Weighted clusters for the spin-1/2 ring-exchange model on the checkerboard lattice, J = (1, 1), K = 0.2

Spins 1/2 sit on the infinite checkerboard lattice (a square lattice with both diagonals in every other square). Its 2D cell has two sites (A1, A2), and A2(1,0) is A2 shifted by (1,0) cells. Each cell's six bonds form two symmetry classes:
class 1, J₁ = 1: A1–A2, A1–A2(1,0), A1–A2(0,1), A1–A2(1,1) (making a connected net)
class 2, J₂ = 1: A1–A1(0,1), A2–A2(1,0) (making chains)
H = Σ J Sᵢ·Sⱼ + K Σ R counts each bond once, with K = 0.2 and ħ = 1. Each cell has a term R on the ring A1–A2(1,0)–A1(1,0)–A2(1,1). It is the cyclic permutation of the four spins plus its inverse. Bound the ground-state energy per site, e.

Bounds are rounded outwards (lower ones down, upper ones up). Unless stated otherwise, gaps and percentages come from the printed numbers.

Let c₁, c₂ be the means of ⟨S·S⟩ over each class and r that of ⟨R⟩ over the rings. Then e = 2c₁ + c₂ + 0.1 r. One bond has S·S = −3/4, 1/4 at total spin 0, 1, with levels −0.75, 0.25. R lies between −2 and 2. Term by term, e ≥ −3 × 0.75 − (1/2) × 0.4 = −2.4500.

Any state bounds e from above. These repeat a unit along the given cell vectors, perhaps with commuting or disjoint gates on top, so that interval arithmetic can evaluate them on the infinite lattice.
optimized unit | repeated by | e ≤
four unentangled spins | (1,1) (1,−1) | −0.3 + 10⁻⁶
one 16-site cluster | (2,2) (2,−2) | −0.5048
one 16-site cluster joined by three 4-site gates | (2,2) (2,−2) | −0.5457

For Anderson's cluster bound, spread one cell's total couplings, 4 for c₁, 2 for c₂ and 0.2 for r, over the matching terms in a cluster, to make an operator W. Averaged over its symmetry copies, ⟨W⟩ = 2e in the ground state, so e ≥ λ/2 for its lowest eigenvalue λ. The weights can be tuned, and other terms added with weights that cancel over equivalent places, since neither changes that average. These are five of 38 clusters tried with tuned weights, each the best trade-off of bound and simplicity in its size range, except IV, picked as a weaker contrast:
I, a class-1 square with four of its eight neighbours: A1, A2, A1(−1,0), A2(0,1), A1(0,−1), A1(−1,−1), A2(1,0), A2(−1,0)
II, A1 with its six neighbours and two further sites: A1, A1(0,1), A1(0,−1), A2, A2(1,0), A2(0,1), A2(1,1), A1(1,0), A1(−1,0)
III, a class-1 bond with its eight neighbours and two further sites: A1, A2, A1(−1,0), A2(0,1), A1(−1,−1), A2(1,1), A1(0,1), A2(−1,0), A1(0,−1), A2(1,0), A1(1,0), A2(0,−1)
IV, a class-1 square with its eight neighbours: A1, A2, A1(−1,0), A2(0,1), A1(0,1), A1(0,−1), A2(1,0), A2(−1,0), A1(−1,1), A1(−1,−1), A2(1,1), A2(−1,1)
V, a class-1 square with its eight neighbours and four further sites: A1, A2, A1(−1,0), A2(0,1), A1(0,1), A1(0,−1), A2(1,0), A2(−1,0), A1(−1,1), A1(−1,−1), A2(1,1), A2(−1,1), A1(1,0), A2(0,−1), A1(−2,0), A2(0,2)

The table has certified lower bounds on e, with the number of free weights in brackets. The gap is from a row's best bound to the best trial state's energy, relative to 0.5707, that state's depth below the infinite-temperature energy 0.025.
cluster | sites | bonds by class | equal weights | tuned weights | added pair terms | added four-site terms | gap | seconds
I | 8 | 10+4 | −0.8400 | −0.7239 (5) | −0.7142 (10) | −0.6858 (52) | 25% | 0.3
II | 9 | 12+4 | −0.8629 | −0.6847 (3) | −0.6754 (6) | −0.6607 (24) | 20% | 0.4
III | 12 | 17+6 | −0.8502 | −0.6664 (12) | −0.6606 (26) | not run | 20% | 2
IV | 12 | 16+8 | −0.7426 | −0.6859 (2) | −0.6838 (4) | −0.6606 (28) | 20% | 2
V | 16 | 24+8 | −0.8549 | −0.6443 (4) | −0.6413 (10) | not run | 17% | 25
On V, tuned weights close 68% of the gap from −0.8549 and added pair terms 0.97%.

Number the sites of V from 1 to 16. Each row's terms share its weight evenly.
for | terms | equal weight | mean in a ground state of that W | tuned weight
c₁ | 1–2, 1–4, 2–3, 3–4 | 2/3 | −0.213 | 1.68
c₁ | 1–7, 1–11, 2–6, 2–10, 3–8, 3–12, 4–5, 4–9 | 4/3 | 0.089 | 1.94
c₁ | 5–11, 6–7, 8–10, 9–12 | 2/3 | −0.172 | 0.43
c₁ | 5–16, 6–14, 7–13, 8–15, 9–16, 10–14, 11–13, 12–15 | 4/3 | −0.451 | −0.05
c₂ | 1–5, 1–6, 2–7, 2–8, 3–9, 3–10, 4–11, 4–12 | 2 | −0.381 | 2
r | 3–2–1–4 | 0.04 | −0.307 | 0.1
r | 1–7–13–11, 9–4–5–16, 10–14–6–2, 15–8–3–12 | 0.16 | −1.231 | 0.1
Equal weights let c₁ be −0.451 on 5–16 but 0.089 on the equivalent 1–7. Tuning gives these two terms the weights −0.0063 and 0.24, and both means become −0.182 in a mixture of the tuned W's lowest states. For total Sᶻ = 0, 1, 2, 3, 4, W's lowest levels are −1.2886, −1.2827, −1.2827, −1.2629, −1.2474, and no other sector goes below the least of them. With these rounded weights, interval Cholesky factorization proves W ≥ −1.2887, so e ≥ −0.6444. The table's −0.6443 comes from a separate certificate, with the weights tuned to seven decimals.

That optimum still tells apart operators that the lattice makes equivalent. Added terms equalize the sets (a), (b) and (c) in turn, each the best of up to four tried, using five of the six further free weights.
set | added terms | mean just before its turn | weight
(a) | S·S on 1–9, 1–10, 2–11, 2–12, 3–5, 3–6, 4–7, 4–8 | −0.011 | 0.19
(a) | S·S on 5–13, 6–13, 7–14, 8–14, 9–15, 10–15, 11–16, 12–16 | −0.067 | −0.19
(b) | S·S on 1–3, 2–4 | 0.103 | −0.04
(b) | S·S on 1–13, 2–14, 3–15, 4–16 | 0.106 | −0.09
(b) | S·S on 5–9, 6–10, 7–11, 8–12 | 0.127 | 0.13
(c) | S·S on 1–8, 1–12, 2–5, 2–9, 3–7, 3–11, 4–6, 4–10 | 0.006 | 0.04
(c) | S·S on 1–14, 1–16, 2–13, 2–15, 3–14, 3–16, 4–13, 4–15 | −0.003 | −0.12
(c) | S·S on 5–7, 5–12, 6–8, 6–11, 7–10, 8–9, 9–11, 10–12 | 0.024 | 0.08
The seven earlier weights are now 1.55, 2.07, 0.45, −0.07, 2, 0.09, 0.11. With this rounding, W ≥ −1.2829, so e ≥ −0.6415, a gain of 0.0029. With unrounded weights, the three steps bring 60%, 18% and 22% of the gain. The table's −0.6413 comes from a separate certificate, with all ten free weights tuned to seven decimals.

The best lower bound is the table's entry for V with added pair terms, whose certificate isn't printed. So −0.6413 ≤ e ≤ −0.5457, which is 0.2457 to 0.3413 below the unentangled state's −0.3. Diagonalizing 20 sites with periods (3,−1) (1,3) gives an uncertified −0.5697.
uncertified mean | optimum of cluster V | best trial state | difference × coefficient in e
c₁ | −0.1739 | −0.1309 | 0.0860
c₂ | −0.1745 | −0.1961 | −0.0216
r | −1.1886 | −0.8776 | 0.0311
The last column adds up to 0.0955, which differs from cluster V's gap of 0.0956 owing to rounding.

Retuning cluster III, without added terms, at other values of K gives these bounds, beside its uncertified means:
K | e ≥ | c₁ | c₂ | r
−0.4 | −0.8214 | −0.18 | −0.17 | 1.43
−0.2 | −0.6826 | −0.19 | −0.16 | 1.33
0 | −0.5625 | −0.18 | −0.20 | 0.58
0.4 | −0.7951 | −0.19 | −0.15 | −1.33
0.6 | −0.9310 | −0.20 | −0.12 | −1.38
1 | −1.2111 | −0.20 | −0.10 | −1.42
Used as a trial state at another K, the original ground state has energy e + (0.5 r)(K − 0.2), which can't be below that row's bound. Since e ≤ −0.5457, K = 1 gives r ≥ (−1.2111 + 0.5457)/0.4 ≥ −1.664 and K = 0 gives r ≤ (−0.5625 + 0.5457)/(−0.1) ≤ 0.168.